Local-energy lower bounds in the triplet M = 0⁻ sector of charges −1, −1, +5/4 with masses 1, 1, 1 in a plane

Particles 1, 2 and 3 have charges −1, −1, +5/4 and masses 1, 1, 1, and move in a continuous plane, with 1/r potentials. The first two are identical, with spin ½. With ħ = 1,
H = p₁²/2 + p₂²/2 + p₃²/2 − 1.25/r₁ − 1.25/r₂ + 1/r₁₂,
where r₁ and r₂ are measured from particle 3 and p₃ = −p₁ − p₂.
The triplet M = 0⁻ sector has angular momentum 0, odd parity under reflection and antisymmetry in the positions of 1 and 2. It has no s orbitals, so its continuum starts at E∞ = −0.17361111…, the 2p energy of the pair (1, 3), whose reduced mass is 0.5. Bound the bottom E₁ of its spectrum from below without knowing any higher level, with gaps relative to the binding energy B = E∞ − E₁.

Bounds and the final range are rounded outwards (lower ends down, upper ends up). Gaps come from the printed numbers.

Barta's inequality. Every function of the sector is A times a function of r₁, r₂, r₁₂, with A = x₁y₂ − y₁x₂. Take φ = N exp(−S) with N = A, which needn't be normalizable. Writing ψ = φf gives ⟨H⟩ = ∫ |φ|² Σᵢ|∇ᵢf|²/(2mᵢ) + ⟨Hφ/φ⟩, so E₁ is at least the infimum of the local energy Hφ/φ = V + Σᵢ(ΔᵢS − |∇ᵢS|² + 2∇ᵢS·∇ᵢN/N)/(2mᵢ), as the kinetic energy annihilates N. The poles of the potential V cancel if S's slope in each distance is exactly that pair's reduced mass times its attraction, divided by ½ (in a plane) plus the order of N's zero where that pair meets, here 0.5 × 1.25/1.5 and −0.5 × 1/1.5. That gives S₀ = (5/12)r₁ + (5/12)r₂ − (1/3)r₁₂ and, with θᵢ the angle at particle i,
Hφ/φ = −11/24 + (5/36) cos θ₁ + (5/36) cos θ₂ − (25/144) cos θ₃.
This is least on a straight line, since a stationary triangle would need all three cosines' coefficients to share a strict sign. With particle 1, 2 or 3 in the middle it is −91/144, −91/144 or −1/144, so E₁ ≥ −91/144. Dropping the repulsion and p₃² gives −25/36, which is worse. From above, 154 Hylleraas terms give E₁ ≤ −0.201179, which sets the scale B ≈ 0.02757.

Cubic corrections. Take S = S₀ + P/(ℓ² + r₁² + r₂²) with ℓ = 8, where the cubic P leaves those slopes unchanged wherever two particles meet. Hφ/φ is concave in P, so the best P solves a convex problem. Its terms were dropped one at a time, always the one least missed on a sample of triangles. The table admits them in the reverse order, and gives the best bound so far:
term added | E₁ ≥ | gap/B
r₁₂² | −91/144 | 16
(r₁ + r₂)(r₁r₂ − r₁₂²) | −0.475 | 9.9
(r₁³ + r₂³) | −0.409 | 7.5
r₁₂³ | −0.401 | 7.2
[r₁r₂(r₁ + r₂ − r₁₂) + r₁₂(r₁² + r₂²)/2] | −0.327 | 4.6
(r₁² + r₂²) | −0.3009 | 3.6
With all the terms, ℓ = 1 gives −0.376, ℓ = 4 gives −0.322, ℓ = 20 gives −0.386 and ℓ = 40 gives −0.481.

Certificates. Clearing denominators turns Hφ/φ − E into a polynomial of degree 11, and its Bernstein coefficients are checked to be nonnegative on boxes of size and shape that cover all triangles, however large. With P's coefficients rounded, which can cost a little,
P = 2.5r₁₂² − 0.14(r₁ + r₂)(r₁r₂ − r₁₂²) proves E₁ ≥ −0.48;
P = 2.6r₁₂² − 0.4(r₁³ + r₂³) − 0.29r₁₂³ − 0.41(r₁ + r₂)(r₁r₂ − r₁₂²) + 0.52[r₁r₂(r₁ + r₂ − r₁₂) + r₁₂(r₁² + r₂²)/2] proves E₁ ≥ −0.333;
P = 1.3(r₁² + r₂²) + 2.04r₁₂² − 0.381(r₁³ + r₂³) − 0.238r₁₂³ − 0.364(r₁ + r₂)(r₁r₂ − r₁₂²) + 0.414[r₁r₂(r₁ + r₂ − r₁₂) + r₁₂(r₁² + r₂²)/2] proves E₁ ≥ −0.3012. On a few triangles, the local energy of S₀ compares as follows with that for the last P, whose three parts use the unrounded slopes:
r₁, r₂, r₁₂ | Hφ/φ for S₀ | S's three slopes | V | terms linear in S | quadratic term | Hφ/φ
3, 6, 3 | −0.632 | 0.412, 0.246, −0.0826 | −0.292 | 0.448 | −0.352 | −0.196
3, 6, 6 | −0.345 | 0.416, 0.265, 0.0332 | −0.458 | 0.498 | −0.283 | −0.243
3, 6, 9 | −0.007 | 0.470, 0.326, 0.0310 | −0.5139 | 0.5756 | −0.1993 | −0.1376
3, 15, 18 | −0.007 | 0.491, 0.0656, 0.0284 | −0.444 | 0.502 | −0.229 | −0.171
6, 30, 30 | −0.326 | 0.460, −0.00568, 0.0519 | −0.217 | 0.224 | −0.216 | −0.209
12, 15, 3 | −0.632 | 0.318, 0.166, −0.179 | 0.146 | −0.043 | −0.241 | −0.138

What holds the cubic bound down at ℓ = 8. The dual optimum (uncertified) is a distribution over the triangles where Hφ/φ is least, here with r₁ ≤ r₂. Each row merges nearby triangles and shows the heaviest:
weight | r₁, r₂, r₁₂
55% | 6.2, 6.3, 10.1
20% | 2.57, 2.57, ≈ 0 (flat)
10% | infinitely large, as 1.00 : 1.00 : ≈ 0 (flat)
9% | infinitely large, as ≈ 0 : 1.00 : 1.00 (flat)
6% | ≈ 0, 5.64, 5.64 (flat)
< 1% | all others

Higher degrees. Take S = S₀ + P/(ℓ² + r₁² + r₂²)ⁿ, with P of degree 2n + 1 and ℓ from a coarse scan:
n | coefficients | ℓ | E₁ ≥ | gap/B | seconds
1 | 6 | 8 | −0.3009 | 3.6 | 0.7
2 | 23 | 8 | −0.2157 | 0.53 | 3
3 | 55 | 8 | −0.20331 | 0.077 | 10
4 | 106 | 8 | −0.20152 | 0.012 | 60
So −0.20152 ≤ E₁ ≤ −0.201179. The binding energy lies between 0.027567 and 0.027909.